Counting the bound states of the well e^(−r) + 2e^(−8r)

In the continuum in three dimensions, H = −∇² + V(r) (ħ = 1, mass ½), with V(r) = −150(e^(−r) + 2e^(−8r)). For E = 0, −10 and −40, limit the number N(ℓ) of levels below E with angular momentum ℓ, and the total Σ(2ℓ + 1)N(ℓ).

Limits and their constants are rounded outwards to the digits shown (lower ones down, upper ones up), before being turned into whole counts. The tables' limits and the percentages come from the printed numbers.

In t = ln r, N(ℓ) counts the levels of −d²/dt² − q below −λ², where λ = ℓ + ½ and q = r²(E − V). At E = 0, q = 150r²(1 + 2e^(−7r))e^(−r), which peaks at r ≈ 2.0. As q ≤ 81.21 ≤ 9.5², only ℓ ≤ 8 can count (Hardy). Each nodal interval needs its own share of ∫q₊^p dt, where q₊ = max(q, 0) (Bargmann for p = 1, otherwise Glaser–Martin–Grosse–Thirring):
∫q₊ dt = 2475/16 ≈ 154.69, times 1/2, gives N ≤ 77.35/λ
∫q₊² dt = 4244100625/497664 ≈ 8528.0, times 3/16, gives N ≤ 1600/λ³
∫q₊⁴ dt ≈ 3.9034×10⁷, times 945/8192, gives N ≤ 4503000/λ⁷
∫√q₊ dt ≈ 25.859, times 2/π, gives N ≤ 16.47, as V is monotonic (Calogero–Cohn)
Solvable wells in t, with y ∝ r^b, give both limits. Morse's c + A(2y − y²) has ⌈(√A − √(λ² − c))/|b| − ½⌉ levels. Pöschl and Teller's c + Ay/(1 + y)² has ⌈(√(A + b²/4) − 2√(λ² − c))/b − ½⌉ levels. A negative count means none. Interval arithmetic proves:
(a) Aimed at ℓ = 6, y = √(r/2) allows q ≥ −200.84 + 280(2y − y²), so N ≥ ⌈32.966 − 2√(λ² + 200.84)⌉.
(b) Aimed at ℓ = 0, y = r/2.5 allows q ≥ −3.47 + 70(2y − y²), so N ≥ ⌈7.866 − √(λ² + 3.47)⌉.
(c) Aimed at ℓ = 6, y = (r/1.9)^(5/2) allows q ≤ 19.08 + 264y/(1 + y)², so N ≤ ⌈6.019 − 4√(λ² − 19.08)/5⌉ for λ² > 19.08.
(d) Aimed at ℓ = 0, y = (r/1.3)² allows q ≤ 0.1 + 520y/(1 + y)², so N ≤ ⌈10.913 − √(λ² − 0.1)⌉.
The table has the three integral limits that depend on λ, which are to be rounded down, and the lettered ones, which are to be rounded up. Then come the range that all the limits prove, Calogero and Cohn's included, and the true N from a validated node count.
ℓ | p=1 | p=2 | p=4 | (a) | (b) | (c) | (d) | proved | N
0 | 154.7 | 12800 | 577000000 | 4.60 | 5.93 | none | 10.53 | 6–11 | 8
1 | 51.6 | 475 | 264000 | 4.46 | 5.47 | none | 9.45 | 6–10 | 7
2 | 30.94 | 103 | 7380 | 4.18 | 4.74 | none | 8.44 | 5–9 | 6
3 | 22.1 | 37.4 | 700 | 3.77 | 3.90 | none | 7.43 | 4–8 | 5
4 | 17.2 | 17.6 | 121 | 3.22 | 2.99 | 5.16 | 6.43 | 4–6 | 4
5 | 14.1 | 9.62 | 29.6 | 2.56 | 2.05 | 3.35 | 5.43 | 3–4 | 3
6 | 11.9 | 5.83 | 9.19 | 1.78 | 1.10 | 2.17 | 4.43 | 2–3 | 2
7 | 10.4 | 3.80 | 3.38 | 0.89 | 0.13 | 1.15 | 3.42 | 1–2 | 2
8 | 9.10 | 2.61 | 1.41 | −0.09 | −0.84 | 0.19 | 2.42 | 0–1 | 1
The total, 236, is bracketed by 6 + 18 + 25 + 28 + 36 + 33 + 26 + 15 = 187 and 11 + 30 + 45 + 56 + 54 + 44 + 39 + 30 + 17 = 326. For ℓ ≤ 8, Bargmann alone allows 1364, and all the integrals 626. Numerically, as λ rises from ½, N drops at λ ≈ 1.086, 2.214, 3.281, 4.346, 5.411, 6.465, 7.502 and 8.520. These have Σλ ≈ 38.825 and Σλ³ ≈ 1598.9, which are 50% and 99.9% of their Lieb–Thirring limits, 77.35 and 1600.

At E = −10, q = 10r²(−1 + 15e^(−r) + 30e^(−8r)), which peaks at r ≈ 1.4 and vanishes at 2.71. As q ≤ 52.97 ≤ 7.5², only ℓ ≤ 6 can count. The integrals are about 80.939, 2901.9, 5641400 and 16.788, so N ≤ 40.47/λ, 544.2/λ³, 650800/λ⁷ and 10.69.
(a) Aimed at ℓ = 0, y = (r/1.5)^(5/4) allows q ≥ −0.69 + 49(2y − y²), so N ≥ ⌈5.100 − 4√(λ² + 0.69)/5⌉.
(b) Aimed at ℓ = 4, y = (r/1.3)³ allows q ≤ 12.51 + 180y/(1 + y)², so N ≤ ⌈4.000 − 2√(λ² − 12.51)/3⌉ for λ² > 12.51.
(c) Aimed at ℓ = 0, y = r² allows q ≤ 0.19 + 268y/(1 + y)², so N ≤ ⌈7.701 − √(λ² − 0.19)⌉.
ℓ | p=1 | p=2 | p=4 | (a) | (b) | (c) | proved | N
0 | 80.94 | 4360 | 83400000 | 4.32 | none | 7.46 | 5–8 | 5
1 | 26.98 | 162 | 38100 | 3.72 | none | 6.27 | 4–7 | 4
2 | 16.2 | 34.9 | 1070 | 2.99 | none | 5.24 | 3–6 | 4
3 | 11.6 | 12.7 | 102 | 2.22 | none | 4.23 | 3–5 | 3
4 | 8.994 | 5.98 | 17.5 | 1.43 | 2.15 | 3.23 | 2–3 | 2
5 | 7.36 | 3.28 | 4.28 | 0.65 | 1.20 | 2.22 | 1–2 | 1
6 | 6.23 | 1.99 | 1.33 | −0.15 | 0.37 | 1.22 | 0–1 | 1
The total, 100, is bracketed by 5 + 12 + 15 + 21 + 18 + 11 = 82 and 8 + 21 + 30 + 35 + 27 + 22 + 13 = 156.

At E = −40, q = 10r²(−4 + 15e^(−r) + 30e^(−8r)), which peaks at r ≈ 0.79 and vanishes at 1.32. As q ≤ 17.86 ≤ 4.5², only ℓ ≤ 3 can count. The integrals are about 26.875, 322.49, 69676 and 9.5388, so N ≤ 13.44/λ, 60.47/λ³, 8038/λ⁷ and 6.08.
(a) Aimed at ℓ = 0, y = (r/0.74)^(5/4) allows q ≥ −0.47 + 17(2y − y²), so N ≥ ⌈2.798 − 4√(λ² + 0.47)/5⌉.
(b) Aimed at ℓ = 0, y = r/0.79 allows q ≤ 18(2y − y²), so N ≤ ⌈3.743 − λ⌉.
ℓ | p=1 | p=2 | p=4 | (a) | (b) | proved | N
0 | 26.9 | 484 | 1030000 | 2.11 | 3.25 | 3–4 | 3
1 | 8.96 | 17.92 | 471 | 1.47 | 2.25 | 2–3 | 2
2 | 5.38 | 3.88 | 13.2 | 0.72 | 1.25 | 1–2 | 1
3 | 3.84 | 1.42 | 1.25 | −0.06 | 0.25 | 0–1 | 1
The total, 21, is bracketed by 3 + 6 + 5 = 14 and 4 + 9 + 10 + 7 = 30.